Choosing N-representability conditions beyond P, Q and G: 8 electrons in 7 orbitals of the molecule C[SiH](C)N

The molecule C₂H₉NSi (SMILES C[SiH](C)N, with its heavy atoms numbered from the left). Bond lengths in Å: Si–C3 1.90; Si–H8 1.47; C3–H9 1.09. We keep 8 electrons in 7 localized RHF/6-31G orbitals, and freeze the other 34. Filled in the mean field: 1 = σ(C3–H9), 2 = σ(Si–C3), 3 = σ(Si–H8), 4 = sp(N). Empty: 5 = σ*(Si–C3), 6 = σ*(Si–H8), 7 = σ*(C3–H9).

H = Σ h_pq E_pq + ½ Σ (pq|rs)(E_pq E_rs − δ_qr E_ps), where E_pq = a_p†a_q + b_p†b_q, and a and b annihilate up and down electrons. Our bounds are for this finite model, defined by these rounded integrals, with h_pq = h_qp, (pq|rs) = (qp|rs) = (rs|pq) and all others zero. Repulsion integrals under 8 were replaced by their mean field. All energies are in millihartree.
h11 = −2844, h22 = −2916, h33 = −2478, h44 = −2295, h55 = −2155, h66 = −1856, h77 = −1964, h12 = −183, h13 = −8, h14 = −7, h15 = 52, h16 = 14, h17 = −179, h23 = −76, h24 = −8, h25 = 111, h26 = −22, h27 = −50, h34 = −15, h35 = −97, h36 = −99, h45 = 19, h46 = 8, h56 = −134, h57 = 28, h67 = −24
(11|11) = 672, (11|22) = 403, (11|33) = 190, (11|44) = 179, (11|55) = 352, (11|66) = 203, (11|77) = 629, (22|22) = 585, (22|33) = 266, (22|44) = 218, (22|55) = 477, (22|66) = 291, (22|77) = 406, (33|33) = 576, (33|44) = 224, (33|55) = 288, (33|66) = 505, (33|77) = 186, (44|44) = 638, (44|55) = 245, (44|66) = 250, (44|77) = 175, (55|55) = 436, (55|66) = 308, (55|77) = 356, (66|66) = 482, (66|77) = 200, (77|77) = 636
(12|12) = 22, (15|15) = 14, (17|17) = 156, (25|25) = 107, (26|26) = 14, (27|27) = 21, (35|35) = 16, (36|36) = 122, (46|46) = 8, (56|56) = 22, (57|57) = 15
(11|12) = 22, (11|15) = −11, (11|16) = −14, (11|17) = −8, (11|25) = −101, (11|26) = −10, (11|27) = 25, (11|35) = 22, (11|36) = 20, (11|56) = 27, (22|12) = 23, (22|15) = −20, (22|17) = 90, (22|23) = 9, (22|25) = −70, (22|26) = −11, (22|35) = 30, (22|36) = 45, (22|46) = 8, (22|56) = 30, (33|12) = 8, (33|17) = 12, (33|25) = 46, (33|26) = 32, (33|34) = −10, (33|36) = −82, (33|46) = 15, (33|56) = 11, (44|12) = 9, (44|25) = 31, (44|36) = 26, (44|45) = −19, (44|46) = −44, (55|12) = 15, (55|15) = −15, (55|17) = 77, (55|25) = −40, (55|35) = 17, (55|36) = 45, (55|56) = 16, (66|12) = 8, (66|15) = −8, (66|17) = 18, (66|25) = 46, (66|26) = 24, (66|36) = −64, (66|46) = 12, (77|12) = 13, (77|16) = −13, (77|17) = −19, (77|25) = −108, (77|26) = −12, (77|27) = 17, (77|35) = 21, (77|36) = 19, (77|56) = 26
(12|15) = −15, (12|27) = 18, (12|57) = −14, (15|27) = −13, (15|57) = 13, (17|25) = −44, (23|25) = 8, (23|35) = 8, (23|36) = 11, (23|56) = 8, (25|26) = 14, (25|36) = 11, (25|56) = −10, (26|56) = 11, (27|57) = −16, (34|36) = 8, (35|56) = 16

How cheaply can we bound the energy E of the lowest singlet to within 0.3? The variational 2-RDM (two-electron reduced density matrix) lower bound, or bootstrap, is a semidefinite program. Its unknowns are the one- and two-body moments (expectation values), and it minimizes ⟨H⟩ under conditions that the true state meets. The moments that it finds, the minimizer, need not be those of any state. They can be taken real, and averaged over spin rotations. We start with the sum rules ⟨N⟩ = 8, ⟨E_pq N⟩ = 8⟨E_pq⟩ and ⟨S²⟩ = 0, and with ⟨O†O⟩ ≥ 0 for every O that removes two electrons (the P condition), adds two (Q) or moves one (G). At each step we try further conditions, going on to larger ones, up to a limit, if none gains much. We shortlist them by their results, and from that list keep the cheapest that meets the target, or else the cheapest that gains at least nine tenths as much as the best.

For orbital 1, say, α1 = a1†a1, β1 = b1†b1, α1′ = 1 − α1, n1 = E11, m1 = 2 − n1, S1 is its spin, and z1, s1 and d1 project on zero, single and double occupation. A configuration lists the number of electrons in each orbital. The upper bound comes from a truncated configuration-interaction (CI) trial state, here multireference CISD (up to two electrons moved from 2222000 or 0222002), at −12756.436. Its main configurations, with their weights rounded down, are 2222000 97.5%, 0222002 0.78%, 2202020 0.76%, 2022200 0.59%, 1122101 0.16%, 2022110 0.02%. We build several such states with the help of full CI, which is affordable here, and pick one with a small error. Full CI also guides the search, by showing how much is left to gain. Numbers are computed in floating point unless they are called proved. Proved bounds are rounded outwards. Unproved energies and gains can be off by 1 in their last digit, as we round them so that they add up. Working uses the printed numbers, an expectation value given without working uses the unrounded moments, and a 0 may be a small number rounded.

Step 1. P, Q and G give −12758.230, which leaves a gap of 1.794. We show a few of the moments, rounded, in units of 10⁻⁵. We mostly pick ones that differ a lot from the trial state's, or that a test below depends on.
moment | meaning | trial state | minimizer
d7 | σ*(C3–H9) doubly occupied | 813 | 872
m1m3 | holes in σ(C3–H9) times holes in σ(Si–H8) | 26 | 631
m1n7 | holes in σ(C3–H9) times electrons in σ*(C3–H9) | 3377 | 3605
m2n7 | holes in σ(Si–C3) times electrons in σ*(C3–H9) | 238 | 700
m3n7 | holes in σ(Si–H8) times electrons in σ*(C3–H9) | 26 | 621
S2·S7 | spin correlation of σ(Si–C3) and σ*(C3–H9) | 41 | 82
E52² | a pair from σ(Si–C3) to σ*(Si–C3) | −15383 | −16313
Against the trial state, the minimizer changes the terms of H that move no electrons by +2.49. Among the others, it saves most on moving a pair from σ(Si–C3) to σ*(Si–C3) (−1.00), then a pair from σ(C3–H9) to σ*(C3–H9) (−0.74), then two electrons from σ(C3–H9) and σ(Si–C3) to σ*(Si–C3) and σ*(C3–H9) (−0.72).
With K = n5 + n6 + n7 electrons excited, ⟨K(K − 1)⟩/⟨K⟩ would be 1 for double excitations alone. It is 1.02 in the trial state and 1.60 in the minimizer, whose excitations come in larger bunches.

Erdahl's T1 condition is ⟨O†O + OO†⟩ ≥ 0 for any sum O of products of three annihilators. The three-body terms cancel. T2 is like T1, but for products of a creator followed by two annihilators. The negative eigenvalues of the whole T1 matrix, over spin orbitals, add up to −4382 in those units, with most weight on products of the orbitals 127 (12%), 356 (10%), 256 (9%) and 235 (8%). Those of T2 add up to −20548, led by 5†17 (4%), 2†36 (4%), 7†25 (3%) and 6†25 (3%).

To find the numbered tests, we scan thousands of simple inequalities at the minimizer, and pick a few that it breaks, favouring short ones with a large estimated gain. For contrast, we sometimes add one that it meets.

(1) An odd number of electrons in σ(C3–H9), σ(Si–C3) and σ*(C3–H9) leaves a net spin. With Y = m1 + m2 − n7 − 1 and T = S1 − S2 + S7, Y + 2Tz is odd, so its square is at least 1, and averaging over rotations gives 3Y² + 4T² ≥ 3.
⟨Y²⟩ = ⟨1 − m1 − m2 + 3 n7 + 2 z1 + 2 z2 + 2 d7 + 2 m1m2 − 2 m1n7 − 2 m2n7⟩ = 100000 − 1872 − 1647 + 3(1882) + 2(871) + 2(761) + 2(872) + 2(509) − 2(3605) − 2(700) = 99543
⟨T²⟩ = ⟨¾ s1 + ¾ s2 + ¾ s7 − 2 S1·S2 + 2 S1·S7 − 2 S2·S7⟩ = ¾(130) + ¾(125) + ¾(138) − 2(−76) + 2(−87) − 2(82) ≈ 109
⟨3Y² + 4T² − 3⟩ = 3(99543) + 4(109) − 300000 = −935, which is impossible. The trial state gives 769. Mixing in 935/1704 ≈ 55% of the trial state would repair it, so alone it can close at most that much of the gap.

(2) The spin of σ(Si–C3) can couple to σ*(C3–H9) only while that holds one electron, and S2·S7 is −¾ in a singlet and ¼ in a triplet. So S2·S7 ≤ ¼ s7.
⟨¼ s7 − S2·S7⟩ = ¼(138) − 82 = −47.5, which is impossible. The trial state gives 0.5.

(3) X = n7 − m1, the electrons in σ(C3–H9) and σ*(C3–H9) less 2, takes integer values, so X² ≥ X.
⟨X⟩ = ⟨n7 − m1⟩ = 1882 − 1872 = 10
⟨X²⟩ = ⟨m1 + n7 + 2 z1 + 2 d7 − 2 m1n7⟩ = 1872 + 1882 + 2(871) + 2(872) − 2(3605) = 30
⟨½X(X − 1)⟩ = ½(30) − ½(10) = 10, so it holds. The trial state gives 29.

(4) This tests the spins and occupations of σ(C3–H9), σ(Si–C3) and σ*(C3–H9) with the T1 operators u = a1a2b7 and v = a1b2a7, writing (u,v) for ⟨u†v + vu†⟩.
(u,u) = ⟨α1α2β7 + α1′α2′β7′⟩ = ⟨½ n7 + ¼ m1m2 − ¼ m1n7 − ¼ m2n7 + ⅓ S1·S2 − ⅓ S1·S7 − ⅓ S2·S7⟩ = ½(1882) + ¼(509) − ¼(3605) − ¼(700) + ⅓(−76) − ⅓(−87) − ⅓(82) ≈ −32, which is already impossible
(v,v) = ⟨α1β2α7 + α1′β2′α7′⟩ = ⟨½ n7 + ¼ m1m2 − ¼ m1n7 − ¼ m2n7 − ⅓ S1·S2 + ⅓ S1·S7 − ⅓ S2·S7⟩ = ½(1882) + ¼(509) − ¼(3605) − ¼(700) − ⅓(−76) + ⅓(−87) − ⅓(82) = −39, which is already impossible
(u,v) = ⟨−a2†b7†b2a7⟩ = ⟨⅔ S2·S7⟩ = ⅔(82) ≈ 55
For O = u − v, (O,O) = −32 + (−39) − 2(55) = −181, which is impossible. The trial state gives 6.2.

Braces limit O to some orbitals. Three sets in braces give the orbitals for each of O's three factors. Doublet or quartet limits O to that spin. We can ask that a few orbitals have a positive reduced density matrix, with only the electron numbers and spins that the other orbitals can complete. Its higher moments are new unknowns, shared with any other condition on those orbitals.
A condition's cost is its number of Lagrange multipliers: one for an equation or inequality, and r(r + 1)/2 for each spin block with r rows, which makes 3724 for P, Q and G. Its least eigenvalue is that of its matrix at the current minimizer, in the moments' units, with a row for each distinct product of operators. Its gain is the rise in the bound when we add it and solve again. A density matrix has a row for each allowed state. Higher moments are chosen to make the least eigenvalue as large as possible, even where kept conditions share them.
To search for good orbitals for a type of condition, we estimate the gains of many choices, solve with up to three of the most promising, and list the best. Other candidates may just take the orbitals of a numbered test. In all we solve with 16 conditions, and list 10.
condition | cost | least eigenvalue | gain
(2) alone | 1 | – | 0.069
(1) alone | 1 | – | 0.045
density matrix of {2,7} | 15 | −26 | 0.072
(3) for every choice of orbitals | 21 | – | 0.000
T2 on {2,7} | 39 | −52 | 0.037
(4) for every choice of orbitals | 105 | – | 0.108
density matrix of {1,2,7} | 105 | −6.8 | 0.470
quartet T2 on {2,5,7}†{1,5,7}{2,5,7} | 171 | −90 | 0.662
T1 on {1,2,5,6,7} | 875 | −142 | 1.069
density matrix of {1,2,5,7} | 902 | −4.0 | 0.941
We keep T1 on {1,2,5,6,7}, and the gap falls to 0.725.

Step 2.
moment | meaning | trial state | minimizer
m1m3 | holes in σ(C3–H9) times holes in σ(Si–H8) | 26 | 427
m3n6 | holes in σ(Si–H8) times electrons in σ*(Si–H8) | 3102 | 3265
m3n7 | holes in σ(Si–H8) times electrons in σ*(C3–H9) | 26 | 413
E65² | a pair from σ*(Si–C3) to σ*(Si–H8) | 253 | 416
E71E52 | electrons from σ(C3–H9) to σ*(C3–H9) and from σ(Si–C3) to σ*(Si–C3) | 7084 | 7542
⟨K(K − 1)⟩/⟨K⟩ is 1.32, against 1.02 in the trial state.

The negative eigenvalues of T1 add up to −1533, led by 356 (15%), 127 (9%), 236 (9%) and 235 (7%). Those of T2 add up to −7052, led by 2†36 (5%), 3†25 (4%), 6†36 (3%) and 3†36 (3%).

(5) Let T = S2 + S3 + S4, the spin of σ(Si–C3), σ(Si–H8) and sp(N), and X = s2 − s3 − s4. If just 2 is singly occupied, X = 1 and a spin is left over, so T² ≥ ¾. Otherwise X ≤ 0. So T² ≥ ¾X.
⟨T² − ¾X⟩ = ⟨(3/2) s3 + (3/2) s4 + 2 S2·S3 + 2 S2·S4 + 2 S3·S4⟩ = 8, so it holds. The trial state gives 25.9.

(6) This tests the amplitude for moving a pair from σ*(Si–C3) to σ*(Si–H8) with the T1 operators u = a3a6b6 and v = a3a5b5.
(u,u) = ⟨α3α6β6 + α3′α6′β6′⟩ = ⟨½ m3 + d6 − ½ m3n6⟩ = ½(1665) + 817 − ½(3265) = 17
(v,v) = ⟨α3α5β5 + α3′α5′β5′⟩ = ⟨½ m3 + d5 − ½ m3n5⟩ = ½(1665) + 688 − ½(365) = 1338
(u,v) = ⟨a6†b6†b5a5⟩ = ⟨½ E65²⟩ = ½(416) = 208
For O = 7u − v, (O,O) = 49(17) + 1338 − 14(208) = −741, which is impossible. The trial state gives 434.

We solve with 11 conditions, and list 7.
condition | cost | least eigenvalue | gain
T1 on {3,5,6} | 37 | −23 | 0.062
quartet T2 on {2,3,5,6}†{2,6}{3,6} | 78 | −41 | 0.099
(5) for every choice of orbitals | 105 | – | 0.000
T1 on {2,3,5,6} | 220 | −54 | 0.176
quartet T1 | 630 | −40 | 0.040
density matrix of {1,2,5,7} | 902 | −0.44 | 0.086
density matrix of {2,3,5,6} | 902 | −1.9 | 0.259
The last addition has cut the gain of the density matrix of {1,2,5,7} from 0.941 to 0.086. We keep the density matrix of {2,3,5,6}, and the gap falls to 0.466.

Step 3. The unit is now 10⁻⁴.
moment | meaning | trial state | minimizer
m1n6 | holes in σ(C3–H9) times electrons in σ*(Si–H8) | 3 | 18
m3n7 | holes in σ(Si–H8) times electrons in σ*(C3–H9) | 3 | 19
n6n7 | electrons in σ*(Si–H8) times electrons in σ*(C3–H9) | 3 | 20
E52² | a pair from σ(Si–C3) to σ*(Si–C3) | −1538 | −1574
E63² | a pair from σ(Si–H8) to σ*(Si–H8) | −1740 | −1777

The negative eigenvalues of T1 add up to −58, led by 257 (14%), 136 (10%), 356 (8%) and 236 (7%). Those of T2 add up to −291, led by 1†25 (4%), 7†17 (3%), 7†36 (3%) and 6†36 (3%).

T2′ extends T2 by letting each of its two squares add its own single annihilators, on any of the same orbitals, to O. Three-positivity is ⟨O†O⟩ ≥ 0 for every O with terms of degree one and three, with the three-body moments as new unknowns.
We solve with 27 conditions, and list 11.
condition | cost | least eigenvalue | gain
T2 on {1,2} | 39 | 2.8 | 0.000
density matrix of {1,3,5} | 105 | −0.28 | 0.026
quartet T1 on {1,2,3,5,6,7} | 210 | −1.3 | 0.003
T1 on {2,3,5,6} | 220 | 0.08 | 0.000
T1 on {1,2,3,5,6} | 875 | −1.9 | 0.019
three-positivity on {1,2,7} | 1094 | −0.88 | 0.017
T1 on {2,5,6}{1,2,3,5}{2,3,5,7} | 1516 | −3.3 | 0.037
quartet T2 on {1,2,5,7}†{1,3,5,6,7}{2,3,5,6,7} | 1830 | −1.5 | 0.033
T1 on {1,2,3,5,6,7} | 2695 | −4.3 | 0.058
T2′ on {1,2,5,7} | 2928 | −2.9 | 0.054
quartet T2 on {1,2,3,5,6,7} | 4095 | −3.4 | 0.059
We keep T1 on {1,2,3,5,6,7}, and the gap falls to 0.408.

Step 4. The unit is now 10⁻⁵.
moment | meaning | trial state | minimizer
m1m3 | holes in σ(C3–H9) times holes in σ(Si–H8) | 26 | 199
m3n7 | holes in σ(Si–H8) times electrons in σ*(C3–H9) | 26 | 212
n6n7 | electrons in σ*(Si–H8) times electrons in σ*(C3–H9) | 27 | 217
E52² | a pair from σ(Si–C3) to σ*(Si–C3) | −15383 | −15720
E63² | a pair from σ(Si–H8) to σ*(Si–H8) | −17402 | −17755
Against the trial state, the minimizer changes the terms of H that move no electrons by +1.10. Among the others, it saves most on moving a pair from σ(Si–H8) to σ*(Si–H8) (−0.43), then a pair from σ(Si–C3) to σ*(Si–C3) (−0.36), then two electrons from σ(C3–H9) and σ(Si–C3) to σ*(Si–C3) and σ*(C3–H9) (−0.28).

The negative eigenvalues of T1 add up to −120, led by 456 (14%), 157 (11%), 236 (11%) and 356 (9%). Those of T2 add up to −1207, led by 6†36 (7%), 7†17 (5%), 3†36 (4%) and 1†17 (3%).

We solve with 12 conditions, and list 7.
condition | cost | least eigenvalue | gain
density matrices of all pairs | 315 | −1.9 | 0.003
density matrix of {1,2,5,7} | 902 | −0.35 | 0.054
three-positivity on {1,5,6} | 1094 | −4.8 | 0.009
density matrices of {1,2,5,6} and {1,2,5,7} | 1804 | −0.59 | 0.101
T1 on {1,2,3,4,5,6} | 2695 | −3.8 | 0.016
all of T1 | 6958 | −9.5 | 0.026
T2′ on {1,2,3,4,5,6,7}†{5,7}{1,2,5,6,7} | 9226 | −31 | 0.093
We keep the density matrices of {1,2,5,6} and {1,2,5,7}, and the gap falls to 0.307.

Step 5.
moment | meaning | trial state | minimizer
m1n6 | holes in σ(C3–H9) times electrons in σ*(Si–H8) | 27 | 279
m3n7 | holes in σ(Si–H8) times electrons in σ*(C3–H9) | 26 | 279
n6n7 | electrons in σ*(Si–H8) times electrons in σ*(C3–H9) | 27 | 286
E52² | a pair from σ(Si–C3) to σ*(Si–C3) | −15383 | −15700
E63² | a pair from σ(Si–H8) to σ*(Si–H8) | −17402 | −17733

The negative eigenvalues of T1 add up to −53, led by 157 (15%), 257 (8%), 236 (7%) and 366 (7%). Those of T2 add up to −554, led by 7†17 (8%), 6†36 (7%), 1†17 (5%) and 3†36 (5%).

We solve with 4 conditions, and list 3.
condition | cost | least eigenvalue | gain
density matrix of {2,3,4,6} | 902 | −0.06 | 0.013
all of T1 | 6958 | −5.9 | 0.011
quartet T2 | 10878 | −5.5 | 0.012
We keep the density matrix of {2,3,4,6}, and the gap falls to 0.294.

These five additions cost 7178, and meet the target. Leaving out each addition in turn would lose 0.000, 0.027, 0.010, 0.083 and 0.013. So T1 on {1,2,5,6,7}, the costliest that the target can spare, could now be dropped, which would save 875 and leave a gap of 0.294. For comparison, P, Q and G would leave 0.401 with all of T1 at a cost of 6958, or 0.220 with all of T2′ at a cost of 74781.

For the conditions that we kept, the Lagrange multipliers write H as a constant plus terms with nonnegative expectation values (a sum-of-squares certificate, too long to print). Rounding them and the trial state, checking in exact arithmetic and rounding the result outwards proves −12756.731 ≤ E ≤ −12756.435.
Evaluating the certificate in the trial state shows where the remaining gap is, rounded so as to add up: 0.016 in P, 0.032 in Q, 0.148 in G, 0.026 in the density matrix of {2,3,5,6}, 0.008 in T1 on {1,2,3,5,6,7}, 0.054 in the density matrices of {1,2,5,6} and {1,2,5,7} and 0.010 in the density matrix of {2,3,4,6}. The other condition has under 0.001. Full CI gives −12756.644, so 0.208 of the gap is the trial state's own error.